Bounds from closed walks for the Hubbard model on the tetragonal lattice at n = 1

Spin-½ electrons move on an infinite three-dimensional lattice. The bond vectors, in the lattice basis, are of two types:
  α (in the layers): (1,0,0), (0,1,0), with t = 1
  β (between layers): (0,0,1), with t = 0.7
Each site has six bonds.

  H = −Σ_bonds t T_ij + Σ_sites U d_i,

with T_ij = Σ_σ (c†_iσ c_jσ + h.c.), n_i = n_i↑ + n_i↓ and d_i = n_i↑ n_i↓. Here U = 12. There is n = 1 electron per site, and e is the ground-state energy per site. What do closed walks prove about e and ⟨d⟩?

Bounds are rounded outwards (lower ones down, upper ones up). Gaps come from the printed bounds.

The Langer–Mattis bound. The lattice is bipartite, so averaging over particle–hole conjugation makes every ⟨n_iσ⟩ = ½. Then b_iσ = (2n_i,−σ − 1)c_iσ has {b, b†} = 1 and ⟨{c, b†}⟩ = 0, so c and b obey Pauli's principle as two orbitals would. Since d = (c†b + b†c)/4 + n_σ/2, H is quadratic in them apart from U/4 per site, and a level ε of the hopping matrix gives the block [[ε, 1.5], [1.5, 0]] for each spin. Filling the negative levels gives
  e ≥ 3 − avg √(ε² + 9),
where avg is the mean over that matrix's spectrum. The Fermi sea in a staggered magnetic field ±Δ has ⟨d_i⟩ = ¼ − m_i², m_i being its staggered shift of ⟨n_i↑⟩. With |U|m² ≥ 2Δm − Δ²/|U|,
  e ≤ 3 + Δ²/12 − avg √(ε² + Δ²).

The band is ε = −2 cos k₁ − 2 cos k₂ − 1.4 cos k₃. Let w count the walks of j steps to each site, weighted by the product of their t. Then Σw², averaged over the start, is M_2j = avg ε^2j.
  From the origin, by j:
    1: 1 on (−1,0,0), (0,−1,0), (0,1,0), (1,0,0); 0.7 on (0,0,−1), (0,0,1). Σw² = 4.98.
    2: 4.98 on (0,0,0); 2 on (−1,−1,0), (−1,1,0), (1,−1,0), (1,1,0); 1.4 on (−1,0,−1), (−1,0,1), (0,−1,−1), (0,−1,1), (0,1,−1), (0,1,1), (1,0,−1), (1,0,1); 1 on (−2,0,0), (0,−2,0), (0,2,0), (2,0,0); 0.49 on (0,0,−2), (0,0,2). Σw² = 60.9606.
    3: 11.94 on 4 sites; 9.429 on (0,0,−1), (0,0,1); 4.2 on 8 sites; 3 on 8 sites; 2.1 on 8 sites; 1.47 on 8 sites; 1 on 4 sites; 0.343 on (0,0,−3), (0,0,3). Σw² ≈ 1018.0.
    4: 60.9606 on (0,0,0); 35.76 on 4 sites; 29.316 on 8 sites; 21.88 on 4 sites; 12.7204 on (0,0,−2), (0,0,2); 8.4 on 16 sites; 6 on 4 sites; 5.88 on 8 sites; 4 on 8 sites; 2.94 on 8 sites; 2.8 on 8 sites; 1.372 on 8 sites; 1 on 4 sites; 0.2401 on (0,0,−4), (0,0,4). Σw² ≈ 19774.
Carried on to j = 6, this gives M_2 = 4.98, M_4 = 60.9606, M_6 ≈ 1018.0, M_8 ≈ 19774, M_10 ≈ 419130 and M_12 ≈ 9398900. Numbers marked ≈ are rounded from exact fractions, which the later steps use.

In x = ε², the square root has negative even derivatives and positive odd ones. So Gauss's quadrature overestimates its mean, and Radau's, with an extra node at x = 0, underestimates it.
  One Gauss node, at M_2: e ≥ 3 − √(4.98 + 9) ≥ −0.7390.
  One Radau node, at M_4/M_2 ≈ 12.241 with weight M_2²/M_4 ≈ 0.40683, and Δ = 5.6: 3 + 196/75 − (0.59317) × 5.6 − (0.40683)√(12.241 + 31.36) gives e ≤ −0.3947.
More nodes are zeros of the orthogonal polynomials P_(j+1) = εP_j − a_j P_(j−1), with a_j = 4.98, 60267/8300, ≈7.5156, ≈7.1511, ≈7.3418, ≈7.2508. An equation with ≈ has rounded coefficients, and the nodes solve the exact one. Each sum is of weight × square root, and its bound is certified from unrounded values.
  Gauss, to M_6: x² − 19.757x + 37.428 ≈ 0 at 2.12244 and 17.63423; 0.81578 × 3.33503 + 0.18422 × 5.16084 ≈ 3.67138, so e ≥ −0.6714.
  Radau, to M_8, Δ = 5.6: x² − 26.908x + 124.96 ≈ 0 at 5.96775 and 20.94002; 0.41551 × 5.60000 + 0.48484 × 6.10964 + 0.09965 × 7.23188 ≈ 6.00971, so e ≤ −0.3963.
  Gauss, to M_10: x³ − 34.25x² + 270.01x − 274.79 ≈ 0 at 1.19148, 10.00349 and 23.05461; 0.65898 × 3.19241 + 0.28099 × 4.35930 + 0.06003 × 5.66168 ≈ 3.66852, so e ≥ −0.6686.
  Radau, to M_12, Δ = 5.6: x³ − 41.5x² + 465.12x − 1180.9 ≈ 0 at 3.58856, 13.45521 and 24.45664; 0.31883 × 5.60000 + 0.46777 × 5.91173 + 0.17432 × 6.69442 + 0.03908 × 7.47105 ≈ 6.00972, so e ≤ −0.3963.
Walks of 16, 24 or 32 steps give −0.6684 ≤ e ≤ −0.3963, in 0.1 s. By Radau's rule the lower formula is at most −0.6683.

Anderson's bound instead spreads one cell of H − μN over equivalent terms of an operator h on the sites 011 101 110 111 121 211, numbered from 1, and takes its lowest level over all particle numbers. Sites are named by position, so 100 is the site at (1,0,0). The best weights, at μ = 5.95, round to
  h = −2(T_14 + T_24 + T_45 + T_46)/4 − 0.7 T_34 + 0.33(d_1 + d_2 + d_5 + d_6)/4 + 0.85 d_3 + 10.82 d_4 − 0.13(n_1 + n_2 + n_5 + n_6)/4 − 0.42 n_3 − 5.4 n_4.
With 0, 1, 2, … electrons the lowest levels are about 0.00, −5.67, −6.54, −6.72, −6.74, −6.768, −6.794, −6.751, −6.71, −6.66, −6.47, −5.59, 0.10. The proved minimum gives e ≥ −6.7939 + 5.95 = −0.8439.
Below, U varies, and the best bounds' gap is relative to |upper bound|.
U | Langer–Mattis | cluster | upper bound | gap
3 | −1.3058 | −1.8040 | −1.1176 | 17%
6 | −1.0036 | −1.3653 | −0.7146 | 40%
12 | −0.6684 | −0.8439 | −0.3963 | 69%
24 | −0.3860 | −0.4035 | −0.2049 | 88%
48 | −0.2034 | −0.1790 | −0.1034 | 73%
The cluster is better at U = 48. At large U the two formulas tend to −9.96/|U| and −4.98/|U|.

Thus, at U = 12, −0.6684 ≤ e ≤ −0.3963. The lower bound comes from walks of 32 steps, by a separate certificate that is not shown. Since e is concave in U with slope ⟨d⟩, the chord to U = 48 gives ⟨d⟩ ≥ (−0.1790 + 0.3963)/36 ≥ 0.006, and that to U = 3 gives ⟨d⟩ ≤ (−0.3963 + 1.3058)/9 ≤ 0.102. Uncertified, the lower formula's slope is 0.039, and a mean-field state with about the energy of the upper bound has 0.030.